Ground-state bootstrap of a Kerr oscillator with one-, two- and three-photon driving

A bosonic mode a has, with no cut-off on the number of quanta,
  H = a†²a² + a†a − 0.5(a† + a) + 0.5(a†² + a²) + (a†³ + a³).
Bound its lowest eigenvalue E₀ on both sides.

Bounds, including derived ones, are rounded outwards (lower ones down, upper ones up). Widths and growth factors come from the printed numbers, and keep two significant digits.

Means are taken in a ground state, averaged over complex conjugation, so they are real. The equation of motion is
  [a, H] = 2a†a² + 3a†² + a† + a − 0.5
For y(m, n) = ⟨a†ᵐaⁿ⟩, stationarity is the recursion
  2(m − n) y(m + 1, n + 1) − 3n y(m + 2, n − 1) + 3m y(m − 1, n + 2) − n y(m + 1, n − 1) + (m − n)(m + n) y(m, n) + m y(m − 1, n + 1) − 3n(n − 1) y(m + 1, n − 2) + 0.5n y(m, n − 1) − 0.5m y(m − 1, n) + 3m(m − 1) y(m − 2, n + 1) − 0.5n(n − 1) y(m, n − 2) + 0.5m(m − 1) y(m − 2, n) − n(n − 2)(n − 1) y(m, n − 3) + m(m − 2)(m − 1) y(m − 3, n) = 0
Some of its first cases, as ⟨[O, H]⟩ = 0, are
  O = a: 2⟨a†a²⟩ + 3⟨a²⟩ + 2⟨a⟩ − 0.5 = 0
  O = a²: 4⟨a†a³⟩ + 6⟨a†a²⟩ + 4⟨a²⟩ + 2⟨a†a⟩ + 5⟨a⟩ + 1 = 0
  O = a†a²: 2⟨a†²a³⟩ − 3⟨a⁴⟩ + 6⟨a†a³⟩ − ⟨a³⟩ + 5⟨a†a²⟩ + 6.5⟨a²⟩ − ⟨a†a⟩ + ⟨a⟩ = 0
  O = a³: 6⟨a†a⁴⟩ + 9⟨a†²a²⟩ + 9⟨a³⟩ + 3⟨a†a²⟩ − 1.5⟨a²⟩ + 18⟨a†a⟩ + 3⟨a⟩ + 6 = 0
No operator lowers the ground energy, so ⟨O†[H, O]⟩ ≥ 0:
  O = a: −2⟨a†²a²⟩ − 3⟨a³⟩ − ⟨a²⟩ − ⟨a†a⟩ + 0.5⟨a⟩ ≥ 0
  O = a†: 2⟨a†²a²⟩ + 3⟨a³⟩ + ⟨a²⟩ + 5⟨a†a⟩ − 0.5⟨a⟩ + 1 ≥ 0
  O = a†a: −9⟨a³⟩ − 2⟨a²⟩ + 0.5⟨a⟩ ≥ 0
  O = a²: −4⟨a†³a³⟩ − 6⟨a†a⁴⟩ − 2⟨a†a³⟩ − 4⟨a†²a²⟩ − 6⟨a³⟩ + ⟨a†a²⟩ − ⟨a²⟩ ≥ 0
  O = a†²: 4⟨a†³a³⟩ + 6⟨a†a⁴⟩ + 2⟨a†a³⟩ + 28⟨a†²a²⟩ + 18⟨a³⟩ − ⟨a†a²⟩ + 5⟨a²⟩ + 40⟨a†a⟩ − 2⟨a⟩ + 8 ≥ 0

For a short certificate, H equals −2.9 + v†Gv, where the positive pivots of G's Gaussian elimination show that it is a sum of squares:
  v = (a², a†a, a, a†, 1), G = [0.958, 0, −0.164, 1, 0.499; 0, 0.042, 0.0958, 0.0682, −0.241; −0.164, 0.0958, 0.27, 0.001, −0.671; 1, 0.0682, 0.001, 1.17, 0.1028; 0.499, −0.241, −0.671, 0.1028, 1.73], pivots ≈ 0.96, 0.042, 0.023, 0.0036, 0.032
So E₀ ≥ −2.9.

By themselves, squares O†O with O above degree 2 add nothing, since their leading terms can't cancel. They count in the rows that impose both ⟨O†O⟩ ≥ 0 and ⟨O†[H, O]⟩ ≥ 0. The table has the least and greatest ⟨H⟩ that the constraints allow, for all O up to a degree, from exactly checked semidefinite duals. The width between them is relative to 1.01, the best upper bound's gain over the best coherent state, whose energy is about −1.411.

constraints | free moments | lower | upper | width | seconds
squares only | 8 | −2.788 | none | — | 0.01
both, degree 2 | 8 | −2.788 | −0.841 | 1.9 | 0.03
both, degree 3 | 11 | −2.441 | −2.098 | 0.34 | 0.06
both, degree 4 | 14 | −2.41752 | −2.267 | 0.15 | 0.1
both, degree 5 | 17 | −2.41715061 | −2.41715052 | 8.9×10⁻⁸ | 0.2

A trial state with 70 oscillator states gives E₀ ≤ −2.41715059. With constraints left out at degree 4, each bound's distance from the opposite end of the best interval, [−2.41715061, −2.41715059], grows by the factor in brackets:

restriction | lower | upper
O above degree 2 only annihilates | −2.615 (×540) | −2.050 (×2.4)
O above degree 2 has at most one creation operator | −2.4271 (×27) | −2.223 (×1.3)
⟨O†[H, O]⟩ ≥ 0 only to degree 3, stationarity kept | −2.41804 (×2.4) | −2.253 (×1.1)
⟨O†O⟩ only to degree 3 | −2.433 (×43) | −2.168 (×1.7)

With ⟨H⟩ at most the trial state's energy, the constraints bound other means, beside uncertified values.

mean of | certified at degree 4 | an optimum with squares only
a†a | [1.6358, 1.6376] | 2.23
a†²a² | [4.0100, 4.0126] | 5.07
a† + a | [1.32675, 1.32762] | 1.64
a†² + a² | [−2.0093, −2.0077] | −2.44

The best coherent state, rounded to a = 0.6 + 1.2i, gives E₀ ≤ −1.392. On the Fock states |0⟩, |1⟩, |3⟩, |4⟩, |6⟩,
  H = [0, −0.5, √6, 0, 0; −0.5, 1, 0.5√6, 2√6, 0; √6, 0.5√6, 9, −1, 2√30; 0, 2√6, −1, 16, 0.5√30; 0, 0, 2√30, 0.5√30, 36],
and the vector (1, 0.98, −0.55, −0.33, 0.18) gives E₀ ≤ −1.84. The ratio ⟨a†²a²⟩/⟨a†a⟩² is in [1.4953, 1.4996], so the quanta are bunched. The variance of a + a† is in [0.4997, 0.5073], below the vacuum's 1.